Gap of a frustration-free condensate with 4 modes

N bosons with annihilators a, b, c, d have the Hamiltonian H/N, where H = B₁†B₁ + 2B₂†B₂ + 3B₃†B₃ + B₄†B₄ + B₅†B₅ and
B₁ = a² − b²
B₂ = ab − b²
B₃ = 2ac − bd
B₄ = 4c² − d²
B₅ = 2cd − d²
Bound the least nonzero level Δ as N → ∞.

All bounds are rounded outwards (lower ones down, upper ones up). The percentage width comes from the printed bounds.

H is a sum of positive terms hᵢⱼ, one for each pair of particles. On monomials in the creation operators it acts by differentiation, and is an integer matrix. It conserves n(c) + n(d). Two particles: H = [[2,0,−2], [0,2,−4], [−2,−2,6]] on a²,ab,b²; H = [[12,−6], [−6,3]] on ac,bd; H = [[32,0,−8], [0,4,−4], [−8,−2,4]] on c²,cd,d²; and H = 0 on any other pair. So a pair term has norm at most 34.143.

Upper bounds. A condensate φ on which every B vanishes has zero energy. Move one boson to an eigenvector of the weighted sum of ∇B∇Bᵀ/|φ|². That state is an eigenstate of H/N up to an error of order 1/√N, so each nonzero eigenvalue x is at least Δ. A search for condensates with low x gave these examples. By amplitudes a:b:c:d,
1:1:0:0 has [[6,−6,0,0], [−6,6,0,0], [0,0,12,−6], [0,0,−6,3]]/2, x²(x − 6)(2x − 15) = 0, so Δ ≤ 6.
0:0:1:2 has [[12,−12,0,0], [−12,12,0,0], [0,0,80,−40], [0,0,−40,20]]/5, x²(5x − 24)(x − 20) = 0, so Δ ≤ 24/5.
3:3:2:4 has [[102,−102,72,−36], [−102,102,−72,36], [72,−72,428,−214], [−36,36,−214,107]]/38, x²(722x² − 14041x + 48090) = 0, so Δ ≤ 4.438.
1:1:1:2 has [[18,−18,12,−6], [−18,18,−12,6], [12,−12,92,−46], [−6,6,−46,23]]/7, x²(7x² − 151x + 540) = 0, so Δ ≤ 4.526.
1:1:2:4 has [[54,−54,24,−12], [−54,54,−24,12], [24,−24,332,−166], [−12,12,−166,83]]/22, x²(242x² − 5753x + 21690) = 0, so Δ ≤ 4.700.

Lower bounds. H² sums products of pair terms that coincide (≥ 0), share one particle (T) or are disjoint (R ≥ 0). If T + tR ≥ κH for n particles and some fixed t, averaging over the n-subsets of N particles gives T + tR(n − 3)/(N − 3) ≥ κH(N − 2)/(n − 2). For large N the left side is at most H², so Δ ≥ κ/(n − 2). For n = 3, κ is the least generalized eigenvalue away from the zero mode. On the classes of connected states on which H acts:
a³,a²b,ab²,b³: H = [[6,0,−2,0], [0,6,−4,−6], [−6,−4,10,−12], [0,−2,−4,18]], T = [[24,0,−16,24], [0,32,−16,−48], [−48,−16,104,−216], [24,−16,−72,240]], κ³ − 23κ² + 142κ − 256 = 0, κ = 3.389
a²c,a²d,abc,abd,b²c,b²d: H = [[26,0,0,−6,−2,0], [0,2,0,0,0,−2], [0,0,14,0,−4,−12], [−12,0,0,5,0,−4], [−2,0,−2,0,6,0], [0,−2,−6,−2,0,12]], T = [[384,0,0,−96,−48,24], [0,0,12,0,0,−12], [0,24,84,24,−48,−132], [−192,0,24,48,24,−36], [−48,0,−24,12,0,24], [24,−12,−66,−18,24,90]], κ(43κ⁴ − 795κ³ + 72κ² + 30456κ + 21600) = 0, κ = −5.050
ac²,acd,ad²,bc²,bcd,bd²: H = [[56,0,−8,0,−6,0], [0,16,−4,0,0,−12], [−8,−2,4,0,0,0], [0,0,0,32,0,−8], [−12,0,0,0,7,−4], [0,−6,0,−8,−2,10]], T = [[1824,0,−192,0,−288,24], [0,132,−48,96,24,−132], [−192,−24,0,0,48,24], [0,48,0,0,0,−48], [−576,24,96,0,60,−36], [24,−66,24,−48,−18,66]], κ(14κ⁴ − 411κ³ − 4044κ² + 57672κ + 64800) = 0, κ = −13.37
c³,c²d,cd²,d³: H = [[96,0,−8,0], [0,40,−4,−24], [−24,−4,12,−12], [0,−8,−4,12]], T = [[6144,0,−576,96], [0,672,−112,−336], [−1728,−112,264,−96], [96,−112,−32,120]], 3κ³ − 270κ² + 5400κ − 28000 = 0, κ = 8.342
That proves nothing.
For n = 4, t = 1, κ is the least generalized eigenvalue away from the zero mode. On the classes of connected states on which H acts:
a⁴,a³b,a²b²,ab³,b⁴: H = [[12,0,−2,0,0], [0,12,−4,−6,0], [−12,−6,16,−12,−12], [0,−6,−8,24,−24], [0,0,−2,−6,36]], T + R = [[120,0,−40,24,24], [0,144,−48,−120,192], [−240,−72,320,−288,−240], [96,−120,−192,672,−1152], [24,48,−40,−288,1176]], 17κ⁴ − 1296κ³ + 33120κ² − 338176κ + 1188096 = 0, κ = 8.456
the 8 states connected to a³c: κ = −0.5256
the 9 states connected to a²c²: κ = −6.504
the 8 states connected to ac³: κ = −8.830
c⁴,c³d,c²d²,cd³,d⁴: H = [[192,0,−8,0,0], [0,108,−4,−24,0], [−48,−6,52,−12,−48], [0,−24,−8,24,−24], [0,0,−8,−6,24]], T + R = [[30720,0,−1664,96,384], [0,8928,−480,−2256,768], [−9984,−720,2320,−432,−1632], [384,−2256,−288,1056,−576], [384,192,−272,−144,576]], κ = 21.02
That proves nothing.

Lower bounds on Δ as n grows. Knabe's version uses only the n-particle gap ε and the pair term's norm, and the other columns are κ/(n − 2):
n | largest matrix | gap ε of H ≥ | Knabe (ε − 34.143)/(n − 2) | t = 0 | t = 1 | t = 100 | seconds
3 | 6 | 1.959 | none | fails (≈ −13) | fails (≈ −13) | fails (≈ −13) | 0.02
4 | 9 | 5.69 | none | fails (≈ −4.8) | fails (≈ −4.4) | fails (≈ −4.2) | 0.02
5 | 12 | 9.485 | none | fails (≈ −2.6) | fails (≈ −1.5) | 0.630 | 0.04
7 | 20 | 19.88 | none | fails (≈ −0.53) | 1.02 | 2.36 | 0.06
10 | 36 | 34.03 | none | 0.625 | 2.41 | 3.22 | 0.1
15 | 72 | 56.6 | 1.72 | 1.37 | 3.26 | 3.72 | 0.3
25 | 182 | 101.1 | 2.91 | 1.90 | 3.79 | 4.04 | 2

So 4.04 ≤ Δ ≤ 4.438, a width of 9.0% of the upper bound. A worst state (uncertified) at n = 25, t = 100 has mean composition 24:24:11:41%, against 23.7:23.7:10.5:42.1% for the best condensate above.